The anatomy of a DQG certificate for the prop-2-eniminium ion (H₂CCHCHNH₂⁺) with its C2–C3–N–H5 dihedral at 55°, (8e, 8o)

The model geometry is planar Cs, with these bond lengths in Å: C1–C2 1.34; C2–C3 1.42; C3–N 1.29; C1–H1 1.08; C1–H2 1.08; C2–H3 1.08; C3–H4 1.09; N–H5 1.02; N–H6 1.02. Angles: C3–C2–C1 122°, N–C3–C2 124°, H3–C2–C1 121°, H1–C1–C2 121°, H2–C1–C2 122°, H4–C3–C2 118°, H5–N–C3 121°, H6–N–C3 122°. Dihedrals: N–C3–C2–C1 180°, C3–C2–C1–H1 180°, H5–N–C3–C2 0°. From there the two halves turn rigidly about C3–N, until the dihedral C2–C3–N–H5 is 55°. H is the Coulomb Hamiltonian of 8 electrons in the 8 natural orbitals of a singlet CASSCF/6-31G solution, with 11 inner orbitals kept full. This finite model is defined by its integrals in double precision, and its lower bounds say nothing about the continuum.

Orbitals (main atomic weights):
1: σ(C–N, N–H); N 2s 54%, C3 2p 25%
2: σ(C–N, N–H); N 2p 56%, C3 2p 12%, H6 1s 12%
3: σ(N–H); N 2p 64%, H5 1s 18%
4: π(C3–N); N 2p 79%, C3 2p 16%
5: π*(C3–N); C3 2p 44%, N 2p 17%, non-valence 29%
6: σ*(N–H); H5 1s 35%, N 2p 32%
7: σ*(N–H); H6 1s 37%, H5 1s 21%, N 2p 18%
8: σ*(C3–N); C3 2p 32%, N 2s 22%, C3 2s 20%

The determinant Φ with occupations |22220000⟩ lies at −171.1840 hartree. E is H's lowest singlet eigenvalue, in millihartree (mEh) from there, and −E will be called the correlation energy. Which spin and symmetry blocks of the D, Q and G conditions carry the lower bound, and which squares hold its slack?

Energy bounds are rounded outwards (lower ones down, upper ones up). The gaps and percentages that follow come from the printed numbers, except the channels' shares in Φ and Ψ, which are rounded to add up to 100%.

⟨H⟩ is linear in the one- and two-electron density matrices (the moments), so its minimum under conditions that every state obeys is a lower bound, here certified in interval arithmetic. The minimizing moments are called the optimum. With annihilators a, occupations n = a†a and their total N, ⟨B†B⟩ ≥ 0 for any linear combination B of monomials aa (D), a†a† (Q) or a†a (G). For aaa (T1) or a†aa (T2), the three-electron terms cancel in ⟨B†B + BB†⟩ ≥ 0. T2′ is ⟨B†B + CC†⟩ ≥ 0, where C is of type a†aa and B adds single annihilators to it. The moments are spin-invariant, and obey the sum rules ⟨X(N − 8)⟩ = ⟨XS_z⟩ = 0 for X = 1 or a†a. So the 8 electrons form 10 singlet and 18 triplet pairs, as do the 8 holes. The singlet operators are P(p,q) = (a_p↑a_q↓ + a_q↑a_p↓)/√2, P(p,p) = a_p↑a_p↓ and C(p,q) = (a†_p↑a_q↑ + a†_p↓a_q↓)/√2, and the triplets are represented by R(p,q) = a_p↑a_q↑ and M(p,q) = a†_p↑a_q↓. Each condition thus splits into a singlet and a triplet channel, which are matrices with a row for each operator.

Full CI (1,764 singlet functions) gives a state Ψ with the leading weights |22220000⟩ 0.953, |22202000⟩ 0.0091, |21120110⟩ 0.0041, |22111100⟩ 0.0041, |12211001⟩ 0.0041, |22020200⟩ 0.0037 and occupations 1.984, 1.978, 1.977, 1.964, 0.036, 0.021, 0.021, 0.018. Ψ proves E ≤ −114.012 and is numerically exact, so a lower bound's gap to that is its own slack. DQG gives E ≥ −128.31 in 2.0 s, a gap of 14.298 mEh, or 13% of the correlation energy.

The multipliers found write H − L = Σ w B†B, with L the bound and w ≥ 0 in mEh, up to the sum rules and the spin average. So in Φ the squares add up to −L = 128.31 mEh. These are the largest, with the leading terms of each normalized B (all such details are uncertified).
block | terms of B that annihilate Φ | its other terms | w | ⟨B†B⟩ in Φ | product
G singlet | 0.51 C(1,8) + 0.45 C(3,6) − 0.43 C(2,7) + … | −0.14 C(5,4) + 0.11 C(6,3) − 0.09 C(7,2) + 0.07 C(8,1) − 0.06 C(8,2) + … | 1661 | 0.049 | 81.4
G triplet | 0.53 M(1,8) + 0.46 M(3,6) − 0.43 M(2,7) + … | 0.08 M(5,4) − 0.07 M(6,3) + 0.05 M(7,2) − 0.04 M(8,1) + 0.03 M(8,2) + … | 816 | 0.016 | 13.1
Q singlet | 0.57 P†(1,1) + 0.53 P†(2,2) + 0.46 P†(3,3) + … | 0.06 P†(6,6) + 0.06 P†(5,5) + 0.06 P†(8,8) + 0.05 P†(7,7) + … | 385 | 0.014 | 5.39
D singlet | 0.53 P(7,7) + 0.50 P(6,6) + 0.49 P(8,8) + … | 0.07 P(4,4) + 0.06 P(1,1) + 0.06 P(3,3) + 0.06 P(2,2) + 0.01 P(1,2) | 303 | 0.014 | 4.24
That is 81% of the sum.

In Ψ they add up to the gap, and the bound would be exact if every B annihilated Ψ. These are the largest there.
block | terms of B that annihilate Φ | its other terms | w | ⟨B†B⟩ in Ψ | product
G singlet | 0.56 C(1,5) − 0.49 C(4,8) − 0.40 C(1,4) + … | 0.03 C(7,4) + 0.03 C(5,1) − 0.03 C(8,4) + 0.02 C(5,2) | 612 | 0.0019 | 1.16
G singlet | 0.41 C(1,2) − 0.39 C(3,6) − 0.38 C(2,8) + … | 0.18 C(3,3) − 0.14 C(1,1) − 0.07 C(4,4) + 0.03 C(2,2) − 0.03 C(6,3) + … | 1098 | 0.00075 | 0.824
G singlet | 0.52 C(1,8) − 0.43 C(1,2) + 0.40 C(2,7) + … | 0.12 C(1,1) − 0.09 C(2,2) − 0.05 C(3,3) + 0.03 C(7,2) + 0.02 C(7,1) + … | 697 | 0.0011 | 0.767
G singlet | 0.54 C(1,6) − 0.38 C(3,7) + 0.37 C(1,3) + … | 0.03 C(6,1) − 0.03 C(7,3) + 0.02 C(8,3) − 0.02 C(2,2) + 0.02 C(1,1) + … | 685 | 0.0011 | 0.754
That is 25% of the sum.

Each channel's share of those two sums, over all its squares before rounding, and the bound without it:
channel | rows | in Φ | in Ψ | E ≥ without it | factor on the gap
D singlet | 36 | 5% | 4% | −131.43 | ×1.22
D triplet | 28 | < 1% | 4% | −128.39 | ×1.01
Q singlet | 36 | 6% | 6% | −132.55 | ×1.30
Q triplet | 28 | < 1% | 4% | −128.35 | ×1.00
G singlet | 64 | 74% | 62% | −769 | ×45.8
G triplet | 64 | 15% | 20% | −140.3 | ×1.84

Without the G singlet, the optimum violates G, for example on orbitals 3 [σ(N–H)], 4 [π(C3–N)], 5 [π*(C3–N)] and 6 [σ*(N–H)]. Take B₁ = a†₅↑a₄↑, B₂ = a†₃↑a₆↑ and B₃ = a†₄↓a₅↓.
rounded mean of | Ψ | optimum
B₁†B₁ = n₄↑(1−n₅↑) = n₄↑ − n₄↑n₅↑ | 0.980 | 0.919
B₂†B₂ = (1−n₃↑)n₆↑ = n₆↑ − n₃↑n₆↑ | 0.009 | 0.081
B₃†B₃ = (1−n₄↓)n₅↓ = n₅↓ − n₄↓n₅↓ | 0.016 | 0.081
B₁†B₂ = a†₄↑a₅↑a†₃↑a₆↑ = −a†₃↑a†₄↑a₆↑a₅↑ | 0.023 | 0.271
B₁†B₃ = a†₄↑a₅↑a†₄↓a₅↓ = a†₄↑a†₄↓a₅↓a₅↑ | −0.097 | −0.270
B₂†B₃ = a†₆↑a₃↑a†₄↓a₅↓ = −a†₄↓a†₆↑a₅↓a₃↑ | −0.006 | 0.000
For B = B₁ − 2B₂ + 2B₃, the last column gives ⟨B†B⟩ = 0.919 + 4×0.081 + 4×0.081 − 4×0.271 − 4×0.270 − 8×0.000 = −0.597, against 0.648 in Ψ.

Without the G triplet, the optimum violates G, for example on orbitals 3 [σ(N–H)], 5 [π*(C3–N)] and 8 [σ*(C3–N)]. Take B₁ = a†₅↑a₅↓, B₂ = a†₈↑a₈↓ and B₃ = a†₃↑a₃↓.
rounded mean of | Ψ | optimum
B₁†B₁ = (1−n₅↑)n₅↓ = n₅↓ − n₅↑n₅↓ | 0.0079 | 0.0058
B₂†B₂ = (1−n₈↑)n₈↓ = n₈↓ − n₈↑n₈↓ | 0.0053 | 0.0031
B₃†B₃ = (1−n₃↑)n₃↓ = n₃↓ − n₃↑n₃↓ | 0.0063 | 0.0027
B₁†B₂ = a†₅↓a₅↑a†₈↑a₈↓ = a†₅↓a†₈↑a₈↓a₅↑ | −0.0018 | −0.0038
B₁†B₃ = a†₅↓a₅↑a†₃↑a₃↓ = a†₃↑a†₅↓a₅↑a₃↓ | 0.0006 | 0.0030
B₂†B₃ = a†₈↓a₈↑a†₃↑a₃↓ = a†₃↑a†₈↓a₈↑a₃↓ | 0.0003 | 0.0020
For B = B₁ + B₂ − B₃, the last column gives ⟨B†B⟩ = 0.0058 + 0.0031 + 0.0027 − 2×0.0038 − 2×0.0030 − 2×0.0020 = −0.0060, against 0.0141 in Ψ.

Without the Q singlet, the optimum violates Q, for example on orbitals 3 [σ(N–H)], 4 [π(C3–N)] and 5 [π*(C3–N)]. Take B₁ = a†₅↑a†₅↓, B₂ = a†₄↑a†₄↓ and B₃ = a†₃↑a†₃↓.
rounded mean of | Ψ | optimum
B₁†B₁ = (1−n₅↑)(1−n₅↓) = 1 − n₅↑ − n₅↓ + n₅↑n₅↓ | 0.974 | 0.973
B₂†B₂ = (1−n₄↑)(1−n₄↓) = 1 − n₄↑ − n₄↓ + n₄↑n₄↓ | 0.010 | 0.012
B₃†B₃ = (1−n₃↑)(1−n₃↓) = 1 − n₃↑ − n₃↓ + n₃↑n₃↓ | 0.005 | 0.006
B₁†B₂ = a₅↓a₅↑a†₄↑a†₄↓ = a†₄↑a†₄↓a₅↓a₅↑ | −0.097 | −0.109
B₁†B₃ = a₅↓a₅↑a†₃↑a†₃↓ = a†₃↑a†₃↓a₅↓a₅↑ | −0.006 | −0.019
B₂†B₃ = a₄↓a₄↑a†₃↑a†₃↓ = a†₃↑a†₃↓a₄↓a₄↑ | 0.002 | −0.008
For B = B₁ + 5B₂ + 4B₃, the last column gives ⟨B†B⟩ = 0.973 + 25×0.012 + 16×0.006 − 10×0.109 − 8×0.019 − 40×0.008 = −0.193, against 0.366 in Ψ.

Without the D singlet, the optimum violates D, for example on orbitals 4 [π(C3–N)], 5 [π*(C3–N)] and 6 [σ*(N–H)]. Take B₁ = a₄↓a₄↑, B₂ = a₅↓a₅↑ and B₃ = a₆↓a₆↑.
rounded mean of | Ψ | optimum
B₁†B₁ = n₄↑n₄↓ | 0.974 | 0.973
B₂†B₂ = n₅↑n₅↓ | 0.010 | 0.011
B₃†B₃ = n₆↑n₆↓ | 0.005 | 0.005
B₁†B₂ = a†₄↑a†₄↓a₅↓a₅↑ | −0.097 | −0.108
B₁†B₃ = a†₄↑a†₄↓a₆↓a₆↑ | −0.006 | −0.019
B₂†B₃ = a†₅↑a†₅↓a₆↓a₆↑ | 0.001 | −0.008
For B = B₁ + 6B₂ + 5B₃, the last column gives ⟨B†B⟩ = 0.973 + 36×0.011 + 25×0.005 − 12×0.108 − 10×0.019 − 60×0.008 = −0.472, against 0.295 in Ψ.

Adding three-index channels to DQG, one at a time:
added | rows | E ≥ | gap closed | seconds
T1 doublet | 168 | −118.23 | 70% | 3.0
T1 quartet | 56 | −125.68 | 18% | 1.8
T2′ doublet | 520 | −114.418 | 97% | 33
T2′ quartet | 224 | −119.19 | 64% | 4.7
all four | 968 | −114.418 | 97% | 44